The magnetization curve of a spin-(5/2, ½, ½) Heisenberg strip with three sites, two triangles and two squares per cell

Each cell n ∈ ℤ has spins aₙ, bₙ and cₙ of lengths 5/2, ½ and ½ (ħ = 1), and

H = H₀ − h Sᶻ_total, with H₀ = Σₙ [aₙ·bₙ + aₙ·cₙ + aₙ·aₙ₊₁ + 0.75 (bₙ·cₙ + bₙ·bₙ₊₁ + cₙ·aₙ₊₁)].

Bound M, the ground state's Sᶻ per cell, for h ≥ 0.

Bounds on energies, M and h are rounded outwards (lower ones down, upper ones up). Widths come from the printed bounds.

Let e(h) be the ground-state energy per cell. At h = 8, the translates of

K = 0.54 a₁·b₁ + 0.46 a₂·b₂ + a₁·c₁ + a₁·a₂ + 0.75 b₁·c₁ + 0.75 b₁·b₂ + 0.75 c₁·a₂ − 4.12 aᶻ₁ − 3.88 aᶻ₂ − 4.42 bᶻ₁ − 3.58 bᶻ₂ − 8 cᶻ₁

add up to H. The lowest sectors of K begin at −19.214 for total Sᶻ = 5/2 (28 states), −20.336 for 7/2 (20), −20.5125 for 9/2 (12) and −19.717 for 11/2 (5). So e(8) ≥ −20.513.

Below, L ≤ e comes in the same way from clusters of up to seven spins, with optimized weights. These are separate certificates, which are not printed, and L(8) = −20.188 improves on the bound from K. A matrix-product state with ⟨H₀⟩ ≤ ε and magnetization m (both rounded safely) gives e ≤ U = ε − hm, rounded up. Reversing all spins shows that M ≥ 0 for h > 0. A ground state at h is a trial state at h′, so (h′ − h)M ≤ U(h) − L(h′), and the best h′ on each side gives the last column. A cluster certificate proves M = 3.5 for h > 11.557.

h | ε | m | U | L | proved M
0 | −9.0892 | 0 | −9.0892 | −9.428 | within ±0.67
1 | −8.9049 | 0.5 | −9.4049 | −9.782 | 0 to 0.98
2 | −8.4512 | 0.792 | −10.0352 | −10.411 | 0.30 to 1.27
3 | −7.7236 | 1.083 | −10.9726 | −11.354 | 0.59 to 1.55
4 | −6.7121 | 1.3721 | −12.2005 | −12.573 | 0.89 to 1.82
5 | −5.4408 | 1.6548 | −13.7148 | −14.06 | 1.18 to 2.09
6 | −3.9255 | 1.9304 | −15.5079 | −15.833 | 1.46 to 2.35
7 | −2.1692 | 2.2006 | −17.5734 | −17.894 | 1.75 to 2.57
8 | −0.1678 | 2.4675 | −19.9078 | −20.188 | 2.03 to 2.81
9 | 2.0908 | 2.7332 | −22.508 | −22.711 | 2.32 to 3.03
10 | 4.6304 | 3.0005 | −25.3746 | −25.537 | 2.66 to 3.26
11 | 7.5374 | 3.2772 | −28.5118 | −28.625 | 2.97 to 3.43
12 | 10.0625 | 3.5 | −31.9375 | −31.9375 | 3.5

The trial magnetization rises at every step of this grid until it saturates.

At h = 6, the rows 4 and 8 give (−12.573 + 15.5079)/2 ≤ M ≤ (−15.5079 + 20.188)/2. That interval depends on the cluster (a run of sites in the order a₁, b₁, c₁, a₂, …) as follows.

best of up to three clusters of each length, by the sum of both L | L(4) | L(8) | M(6) | width, as a part of saturation | time
a₁…b₂ | −13.218 | −20.513 | 1.14 to 2.51 | 39% | 0.08 s
a₁…c₂ | −13.215 | −20.512 | 1.14 to 2.51 | 39% | 0.2 s
a₁…a₃ | −12.573 | −20.188 | 1.46 to 2.35 | 25% | 1 s

The rounded table can't prove an exactly flat plateau, but it limits how wide one can be. A state of magnetization M has ⟨H₀⟩ ≥ L + hM for every row of the first table. To be a ground state it must lie at or below every trial energy, which is possible only between the fields listed here for chosen values of M.

M | ⟨H₀⟩ ≥ | lowest h | highest h
1/2 | −9.282 | 0 | (−7.7236 + 9.282)/(1.083 − 0.5) ≤ 2.68
3/2 | −6.56 | (−6.56 + 7.7236)/(1.5 − 1.083) ≥ 2.79 | (−3.9255 + 6.56)/(1.9304 − 1.5) ≤ 6.13
5/2 | −0.188 | (−0.188 + 2.1692)/(2.5 − 2.2006) ≥ 6.61 | (4.6304 + 0.188)/(3.0005 − 2.5) ≤ 9.63